Ising model on the edge-centred cubic lattice, with J₁, J₂, W and h

The infinite edge-centred cubic lattice consists of the integer points (x, y, z) with no odd coordinate (type A) or one (type B), with metric R² = x² + y² + z². Each site has a spin σ = ±1, and H = Σ J σᵢσⱼ + Σ W σᵢσⱼσₖ − Σ h σᵢ, counting each pair once, with couplings labelled by symmetry class. W acts on every image of the right triangle (0,0,0), (1,0,0), (0,1,0) (3 per site).

class | R² | example | pairs per site
1 | 1 | (0,0,0) to (1,0,0), A–B | 3/2
2 | 2 | (1,0,0) to (0,1,0), B–B | 3

Bound the ground-state energy per site, E₀, for (J₁, J₂, W, h) = (3, 1, 1, 1), (4, 2, −1, 3) and (−5, −4, 1, 6).

With spatial averages M = ⟨σ⟩, C = ⟨σᵢσⱼ⟩ and T = ⟨σᵢσⱼσₖ⟩, the energy per site is E = (3/2)J₁C₁ + 3J₂C₂ + 3WT − (1/4)hM_A − (3/4)hM_B. An inequality that holds in every state of a small cluster can be averaged over all the cluster's symmetry images. That makes it a linear constraint on these moments in any configuration, periodic or not. Below, a, b, c, … are the values on a cluster's sites, in order, and brackets give the classes of their pairs. Each step adds a constraint that the last optimum violates, and minimizes E again. The steps were picked from a wider search, with the final certificate known.

For (3, 1, 1, 1), E = −(1/4)M_A − (3/4)M_B + (9/2)C₁ + 3C₂ + 3T. Term by term, E ≥ −23/2 at the moments (M_A, M_B, C₁, C₂, T) = (1, 1, −1, −1, −1).
On the pair a (1,0,0), b (0,1,0) [types BB; in class 2], L₁ = ⟨(1−a)(1−b)⟩ = 1 − 2M_B + C₂ ≥ 0. It was −2 at the last optimum; now linear programming gives E ≥ −43/4 at (1, 0, −1, −1, −1).
On (0,0,0), (1,0,0) [types AB; in class 1], L₂ = ⟨(1−a)(1−b)⟩ = 1 − M_A − M_B + C₁ ≥ 0. It was −1; now E ≥ −21/2 at (0, 0, −1, −1, −1).
On the right triangle a (0,0,0), b (1,0,0), c (0,1,0) [types ABB; ab, ac in class 1; bc in 2], ⟨(a+b+c)²⟩ = 3 + 4C₁ + 2C₂ ≥ 1, as the sum is odd, so L₃ = 1 + 2C₁ + C₂ ≥ 0. It was −2; now E ≥ −25/4 at (1, 0, 0, −1, −1).
On (1,0,0), (0,1,0), (0,0,1) [types BBB; all pairs in class 2], (a+b+c)² ≥ 1 gives L₄ = 1 + 3C₂ ≥ 0. It was −2; now E ≥ −35/6 at (1/3, 1/3, −1/3, −1/3, −1).
On the tetrahedron a (0,0,0), b (1,0,0), c (0,1,0), d (0,0,1) [types ABBB; ab, ac, ad in 1; bc, bd, cd in 2], ⟨(a+b+c+d−1)²⟩ = 5 − 2M_A − 6M_B + 6C₁ + 6C₂ ≥ 1, so L₅ = 2 − M_A − 3M_B + 3C₁ + 3C₂ ≥ 0. It was −4/3; now E ≥ −11/2 at (1, −1/3, −1/3, −1/3, −1).
On (0,0,0), (1,0,0), (0,1,0) [types ABB; ab, ac in 1; bc in 2; abc in T], L₆ = ⟨(1+a)(1+b)(1+c)⟩ = 1 + M_A + 2M_B + 2C₁ + C₂ + T ≥ 0. It was −2/3; now E ≥ −5 at (−1, 1, −1, 1, −1).
The certificate is E + 5 = (9/20)L₂ + (7/10)L₅ + (9/10)L₆ + (3/20)(1 + C₁) + (21/10)(1 + T), in which no term is negative. From above, a search of periodic cells suggests σ = −1 on type A and σ = +1 on type B. Per cell 6 of 6 and 0 of 12 pairs are antiparallel, which matches the optimum, so E₀ = −5.
Relative to the ordering energy (a uniformly random configuration’s energy minus this one’s), 5, the gap went 130%, 115%, 110%, 25%, 17%, 10%, 0, and dropping one constraint reopens it to 5.0% (L₂), 17% (L₅) or 10% (L₆). As M_B = 1 + (4/5)L₂ − (1/5)L₅ + (3/5)L₆ − (7/5)(1 + C₁) − (3/5)(1 + T), and M_B ≤ 1 always, any configuration within ε of E₀ has 1 − (28/3)ε ≤ M_B ≤ 1.

For (4, 2, −1, 3), E = −(3/4)M_A − (9/4)M_B + 6C₁ + 6C₂ − 3T. With L₁ to L₆, E ≥ −7 at (1, −1/3, −1/3, −1/3, 1).
On the sites of L₆, L₇ = ⟨(1−a)(1−b)(1−c)⟩ = 1 − M_A − 2M_B + 2C₁ + C₂ − T ≥ 0. It was −4/3; now E ≥ −25/4 at (−1, 0, −1/3, −1/3, 1).
On (0,0,0), (1,0,0), (0,1,0) [types ABB; bc in class 2; abc in T], ⟨(1+a)(1−b)(1+c) + (1+a)(1+b)(1−c)⟩ = 2 + 2M_A − 2C₂ − 2T, so L₈ = 1 + M_A − C₂ − T ≥ 0. It was −2/3; now E ≥ −6 at (−1/3, −1/3, −1/3, −1/3, 1).
On the sites of L₅, ⟨(a+b+c+d+1)²⟩ = 5 + 2M_A + 6M_B + 6C₁ + 6C₂ ≥ 1, so L₉ = 2 + M_A + 3M_B + 3C₁ + 3C₂ ≥ 0. It was −4/3; now E ≥ −31/6 at (−1/3, −1/9, −1/9, −1/3, 1).
On the tetrahedron a (0,0,0), b (1,0,0), c (0,1,0), d (0,0,1) [types ABBB; bc, bd, cd in class 2; abc, abd, acd in T], ⟨(1−a)(1−b)(1−c)(1−d) + (1−a)(1+b)(1+c)(1+d)⟩ = 2 − 2M_A + 6C₂ − 6T, so L₁₀ = 1 − M_A + 3C₂ − 3T ≥ 0. It was −8/3; now E ≥ −5 at (−1, 1/3, −1/3, −1/3, 1/3).
The certificate is E + 5 = (3/8)L₄ + (33/16)L₇ + (5/8)L₉ + (5/16)L₁₀ + (1 + M_A). Take σ = −1 only where x + y ≡ 0 mod 2 (4-site cell). Per cell 4 of 6 and 8 of 12 pairs are antiparallel, which matches the optimum, so E₀ = −5.
Relative to the ordering energy, 5, the gap went 40%, 25%, 20%, 3.3%, 0, and dropping one constraint reopens it to 3.3% (L₁₀). Dropping just L₄, L₇ or L₉ costs nothing. For general couplings the multipliers are (8J₂ + 8W + h − 2J₁)/8 on L₄, (6J₁ + 3h)/16 on L₇, (2J₁ − h)/8 on L₉, (−2J₁ − 16W − h)/16 on L₁₀ and −W on (1 + M_A). Varying h alone, the proof holds for 0 ≤ h ≤ 8.

For (−5, −4, 1, 6), E = −(3/2)M_A − (9/2)M_B − (15/2)C₁ − 12C₂ + 3T. With L₁ to L₁₀, E ≥ −57/2 at (1, 1, 1, 1, −1).
On the sites of L₈, ⟨(1−a)(1−b)(1+c) + (1−a)(1+b)(1−c)⟩ = 2 − 2M_A − 2C₂ + 2T, so L₁₁ = 1 − M_A − C₂ + T ≥ 0. It was −2; now E ≥ −51/2 at (−1, 1, 1, 1, −1).
On the sites of L₂, L₁₂ = ⟨(1+a)(1−b)⟩ = 1 + M_A − M_B − C₁ ≥ 0. It was −2; now E ≥ −45/2 at (1, 1, 1, 1, 1).
The certificate is E + 45/2 = 3L₁₁ + (3/2)L₁₂ + 3(1 − M_B) + 6(1 − C₁) + 9(1 − C₂). Take σ = +1 everywhere. Per cell 0 of 6 and 0 of 12 pairs are antiparallel, which matches the optimum, so E₀ = −45/2.
Relative to the ordering energy, 45/2, the gap went 27%, 13%, 0, and dropping one constraint reopens it to 27% (L₁₁) or 13% (L₁₂). For general couplings the multipliers are 3W on L₁₁, (12W − h)/4 on L₁₂, h − 3W on (1 − M_B), (h − 6J₁ − 12W)/4 on (1 − C₁) and −3J₂ − 3W on (1 − C₂). Varying h alone, the proof holds for 3 ≤ h ≤ 12. Below 3 the structure is beaten by σ = −1 everywhere, with moments (−1, −1, 1, 1, −1).

The searches whose results were kept took 0.5 s.